The lowest ¹S level of Sc¹⁷⁺, by a homotopy in the repulsion

Sc¹⁷⁺ has four electrons around a clamped point nucleus of charge Z = 21. In the continuum, H = Σᵢ(pᵢ²/2 − 21/rᵢ) + Σᵢ<ⱼ 1/rᵢⱼ hartree. The sector ¹S has spin 0, L = 0 and even parity, with multiplets at E₁ ≤ E₂ ≤ …. Enclose E₁, starting from the fact that E₇ and the levels below it are at least what they would be without repulsion.

Bounds on energies are rounded outwards (lower ones down, upper ones up). Gaps and distances come from the printed numbers.

In lengths 1/Z, H/Z² = H₀ + λV, where H₀ is hydrogenic, V is the repulsion and λ = 1/Z. As V ≥ 0, each level eₖ(λ) rises with λ, so a lower bound proved at one λ holds at all larger ones. Near λ = 0:
k | configuration | eₖ(0) | slope
1 | 94.9% 1s²2s² and 5.1% 1s²2p² | −5/4 ≥ −1.25000 | 1.5593
2 | 94.9% 1s²2p² and 5.1% 1s²2s² | −5/4 ≥ −1.25000 | 1.7906
3 | 96.4% 1s²2s3s and 3.6% 1s²2p3p | −85/72 ≥ −1.18056 | 1.3030
4 | 96.4% 1s²2p3p and 3.6% 1s²2s3s | −85/72 ≥ −1.18056 | 1.4300
5 | 98.8% 1s²2s4s and 1.2% 1s²2p4p | −37/32 ≥ −1.15625 | 1.1884
6 | 98.8% 1s²2p4p and 1.2% 1s²2s4s | −37/32 ≥ −1.15625 | 1.2801
7 | 99.6% 1s²2s5s and 0.4% 1s²2p5p | −229/200 ≥ −1.14500 | 1.1318

Temple's inequality needs a lower bound on e₂ above the trial energy. Here e₂(0) = e₁(0), which is useless at any Z. So we start higher, from ρ = e₇(0), and raise λ, if there's room, until the level beneath has nearly reached ρ. The Lehmann–Goerisch method, in ball arithmetic, then bounds all levels under ρ from below, and the best bound so far on the top one is the next ρ. The trial functions are sums of Gaussians exp(−Σ aᵢⱼ rᵢ·rⱼ), projected on ¹S.

1. λ = 0.00235, with ρ = −1.14500 ≤ e₇. First order would put e₆ at −1.1532. With 440 Gaussians (410 s) the Ritz values are −1.24633, −1.24578, −1.17748, −1.17717, −1.15344 and −1.15321, and the lower bounds −1.24648, −1.24617, −1.17905, −1.17812, −1.16206 and −1.15644. That doesn't improve on e₆ ≥ −1.15625.
2. λ = 0.00235, with ρ = −1.15625 ≤ e₆. First order would put e₅ at −1.1535. With 400 Gaussians (320 s) the Ritz values are −1.24633, −1.24578, −1.17749, −1.17718 and −1.15345. The last isn't below ρ, so the step fails, and we keep e₅ ≥ −1.15625.
3. λ = 0.0126, with ρ = −1.15625 ≤ e₅. First order would put e₄ at −1.1625. With 360 Gaussians (280 s) the Ritz values are −1.23048, −1.22764, −1.16424 and −1.16268, and the lower bounds −1.23063, −1.22799, −1.16909 and −1.16636. The top Ritz value is 0.00643 below ρ, and the new bound on e₄ is 0.00368 below that.
4. λ = 0.0126, with ρ = −1.16636 ≤ e₄. First order would put e₃ at −1.1641. With 320 Gaussians (210 s) the Ritz values are −1.23049, −1.22765 and −1.16424. The last isn't below ρ, so the step fails, and we keep e₃ ≥ −1.16909.
5. λ = 0.0446, with ρ = −1.16909 ≤ e₃. First order would put e₂ at −1.1701. With 280 Gaussians (160 s) the Ritz values are −1.18220 and −1.17291, and the lower bounds −1.18268 and −1.17700. The top Ritz value is 0.00382 below ρ, and the new bound on e₂ is 0.00409 below that.

So E₂ ≥ −1.17700Z² for every Z ≤ 22.4. The chain has kept 70% of the distance from e₂(0) to e₇(0). With this ρ, one vector of 240 Gaussians, reoptimized for each Z, gives the following, where gaps are relative to the upper bound's rise above e₁(0).
Z | e₁ ≤ | distance below ρ | e₁ ≥ | gap
21 (Sc¹⁷⁺) | −1.177742 | 0.000742 | −1.178922 | 1.6%
22 (Ti¹⁸⁺) | −1.180940 | 0.003940 | −1.181174 | 0.34%

For Z = 21, multiplying by 441 gives −519.905 ≤ E₁ ≤ −519.384 and E₂ − E₁ ≥ 0.32. The bare e₂(0) would have been 0.072 too low. No such chain can start above H₀'s continuum, which is no higher than −9/8 in this sector. To first order e₁ gets there at Z = 12.